Positive kernels for the spin-½ chain with Heisenberg couplings 4/(r + 1)²

Each site n ∈ ℤ has a spin Sₙ of length ½ (ħ = 1), and

H = Σₙ Σᵣ J(r) Sₙ·Sₙ₊ᵣ,

with J(r) = 4/(r + 1)² for every r ≥ 1. Bound the ground-state energy per site, e, with no cut-off on the range.

Bounds are rounded outwards (lower ones down, upper ones up), and each term of a lower bound, such as the self-energy, is rounded down. Gaps and percentages come from the printed numbers.

For a block of ℓ adjacent spins with total spin T, let Q(ℓ) = T² ≥ 0. Summed over positions, it holds each pair at distance r < ℓ with weight 2(ℓ − r), and each Sₙ² with weight ℓ. Since J = 1, 4/9, 1/4, 4/25, 1/9, 4/49, … is convex, the numbers a(ℓ) = [J(ℓ − 1) − 2J(ℓ) + J(ℓ + 1)]/2 are positive: a(4) = 37/1800, a(5) ≈ 0.00971, a(6) ≈ 0.00517, a(7) ≈ 0.00301, …. Per site, the sum of a(ℓ)Q(ℓ) over ℓ ≥ 4 is ½G(0) Sₙ² + Σᵣ G(r) Sₙ·Sₙ₊ᵣ, where G equals J for r ≥ 3 and continues inwards along a straight line, G(2) = 17/50, G(1) = 43/100 and G(0) = 13/25. G is called a positive kernel because this operator is nonnegative. Odd blocks have half-integer spin and Q ≥ 3/4, so it is even at least (3/4)[a(5) + a(7) + …] ≥ 0.0115.

Taking that operator out of H leaves J − G = 57/100 at r = 1 and 47/450 at r = 2, and the self-energy −(13/50) Sₙ² = −39/200. Apart from that constant, this is the sum of the translates of

K = (57/200) (S₁·S₂ + S₂·S₃) + (47/450) S₁·S₃,

and so at least K's lowest level per site. The sectors of K begin at −233/900 ≈ −0.2589 for total spin ½ (2 multiplets) and 607/3600 ≈ 0.169 for 3/2 (1). So e ≥ −0.2589 − 0.195 + 0.0115 = −0.4424.

A matrix-product state of bond dimension 24, with blocks of over 49 spins bounded piecewise by Cauchy–Schwarz, gives e ≤ −0.3921. It has ⟨Q(4)⟩ = 0.75, ⟨Q(5)⟩ = 0.85, ⟨Q(6)⟩ = 0.81, ⟨Q(7)⟩ = 0.88 and ⟨Q(12)⟩ = 0.91. Its Σ a(ℓ)[⟨Q(ℓ)⟩ − min Q(ℓ)] over 4 ≤ ℓ ≤ 49 is 0.0248, which is 49% of the gap from −0.3921 down to −0.4424.

Using only blocks with ℓ ≥ 6 gives G(0), …, G(4) ≈ 0.2585, 0.2290, 0.1995, 0.1701, 0.1406, so J − G ≈ 0.7710, 0.2449, 0.0799, 0.0194. Sharing each remaining term unevenly among its copies on five spins gives

K = 0.15 S₁·S₂ + 0.2355 S₂·S₃ + 0.2355 S₃·S₄ + 0.15 S₄·S₅ + 0.1 S₁·S₃ + 0.0449 S₂·S₄ + 0.1 S₃·S₅ + 0.03995 S₁·S₄ + 0.03995 S₂·S₅ + 0.0194 S₁·S₅.

The sectors of K begin at −0.3246 for total spin ½, −0.173 for 3/2 and 0.2788 for 5/2. So e ≥ −0.3246 − 0.0970 (self-energy) + 0.0042 (odd blocks) − 0.0001 (rounding of the couplings) = −0.4175.

Below, couplings that fit in a cluster are bounded by minimizing over density matrices with equal left and right marginals. The longer ones are each set to their least value, −0.75 J(r), or absorbed in a kernel that equals J at those distances. It is the straight line, or an optimized one that may hold any squares of weighted sums of 25 adjacent spins and reweight the odd blocks. A gap is the distance to −0.3921 as a fraction of |e| ≈ 0.3921.

spins | ΣJ beyond the cluster | bond by bond | gap | straight line | gap | optimized | gap | its time
3 | 1.1 | −1.241 | 217% | −0.4424 | 13% | −0.440 | 12% | 0.1 s
4 | 0.89 | −1.178 | 200% | −0.4424 | 13% | −0.440 | 12% | 0.1 s
5 | 0.73 | −0.945 | 141% | −0.417 | 6.4% | −0.416 | 6.1% | 0.1 s
6 | 0.61 | −0.913 | 133% | −0.417 | 6.4% | −0.416 | 6.1% | 0.2 s
7 | 0.53 | −0.799 | 104% | −0.407 | 3.8% | −0.406 | 3.5% | 0.5 s
8 | 0.47 | −0.780 | 99% | −0.407 | 3.8% | −0.406 | 3.5% | 0.3 s
9 | 0.42 | −0.714 | 82% | −0.4019 | 2.5% | −0.4013 | 2.3% | 0.7 s
10 | 0.38 | −0.701 | 79% | −0.4019 | 2.5% | −0.4013 | 2.3% | 6 s

Altogether −0.4013 ≤ e ≤ −0.3921. The lower bound comes from the table's optimized entry for nine spins, by a separate certificate that is not printed. On ten spins the optimized kernel leaves a gap of 0.0092, 34 times smaller than the 0.3089 from bounding far bonds one by one. The kernels there, and the uncertified means of Sₙ·Sₙ₊ᵣ, are:

r | J | straight-line G | optimized G | mean with the optimized G | in the trial state
0 | – | 0.086 | 0.096 | – | –
1 | 1.0 | 0.081 | 0.094 | −0.449 | −0.439
2 | 0.44 | 0.075 | 0.090 | 0.169 | 0.154
3 | 0.25 | 0.070 | 0.085 | −0.145 | −0.117
4 | 0.16 | 0.065 | 0.078 | 0.106 | 0.075
5 | 0.11 | 0.059 | 0.070 | −0.114 | −0.064
6 | 0.082 | 0.054 | 0.062 | 0.106 | 0.048
7 | 0.063 | 0.049 | 0.054 | −0.145 | −0.043
8 | 0.049 | 0.044 | 0.047 | 0.169 | 0.034
9 | 0.040 | 0.038 | 0.039 | −0.449 | −0.031